Which solvable potential comes closest to a two-Gaussian nucleon–nucleon potential?

In the continuum in three dimensions, H = −41.5∇² + V(r), in MeV and fm, with V(r) = 150e^(−1.5r²) − 240e^(−0.6r²). With n radial nodes, bound the level (n = 0, ℓ = 0) by pointwise comparison with solvable potentials. Errors, in brackets, are relative to the binding energy.

Bounds are rounded outwards (lower ones down, upper ones up). Errors and the gap come from the printed numbers.

Let U be V plus the centrifugal term. If U − W ≥ c everywhere, min–max puts each level above c plus W's level, and U − W ≤ c puts it below. Each c is proved in interval arithmetic, for rounded parameters. Only some of the forms tried are listed. On each side the last is the best, leaving aside any that barely improves on a simpler one. Errors are measured from the middle of the node count's interval.

For n = 0, ℓ = 0, U = 150e^(−1.5r²) − 240e^(−0.6r²), and a validated node count gives −26.03 < E < −26.02.
- The Pöschl–Teller form, W = 41.5[α²s(s − 1)/sinh²(αr) − α²b(b + 1) sech²(αr)], has the level 41.5[−α²(b − s − 2n)²] if b > s + 2n. With α = 0.68, s = 1 and b = 2.37: W = −153.26541624 sech²(0.68r) and U − W ≥ −0.17, tightest at r ≈ 1.1 and ∞. Adding 41.5[−(0.68·1.37)²] ≈ −36.02 gives E ≥ −36.2 (39%).
- The Kratzer form, W = 41.5[s(s − 1)/r² − b/r], has the level 41.5[−b²/(2n + 2s)²]. With s = 2.16 and b = 7.05: W = 103.9824/r² − 292.575/r and U − W ≤ 98.98, tightest at r ≈ 0.71 and 2.1. Adding 41.5[−(7.05/4.32)²] ≈ −110.52 gives E ≤ −11.5 (56%).
- The pseudoharmonic form, W = 41.5[s(s − 1)/r² + b²r²], has the level 41.5[b(4n + 2s + 1)]. With s = 1.06 and b = 0.818: W = 2.6394/r² + 27.768646r² and U − W ≤ −120.48, tightest at r ≈ 0.45 and 1.6. Adding 41.5[0.818·3.12] ≈ 105.91 gives E ≤ −14.5 (44%).
- Pöschl–Teller, with α = 0.58, s = 1.2 and b = 3.28: W = 3.350544/sinh²(0.58r) − 195.98448704 sech²(0.58r) and U − W ≤ 41.59, tightest at r ≈ 0.62 and 1.8. Adding 41.5[−(0.58·2.08)²] ≈ −60.40 gives E ≤ −18.8 (28%).
The gap is 67%. This is how far the two best curves lie from U:
r | 0.38 | 0.79 | 1.4 | 2.2 | 3.5
probability inside r | 2% | 15% | 51% | 84% | 98%
Pöschl–Teller, below | 44.3 | 10.3 | 3.2 | 15.0 | 5.2
Pöschl–Teller, above | 22.0 | 2.7 | 4.0 | 3.3 | 28.9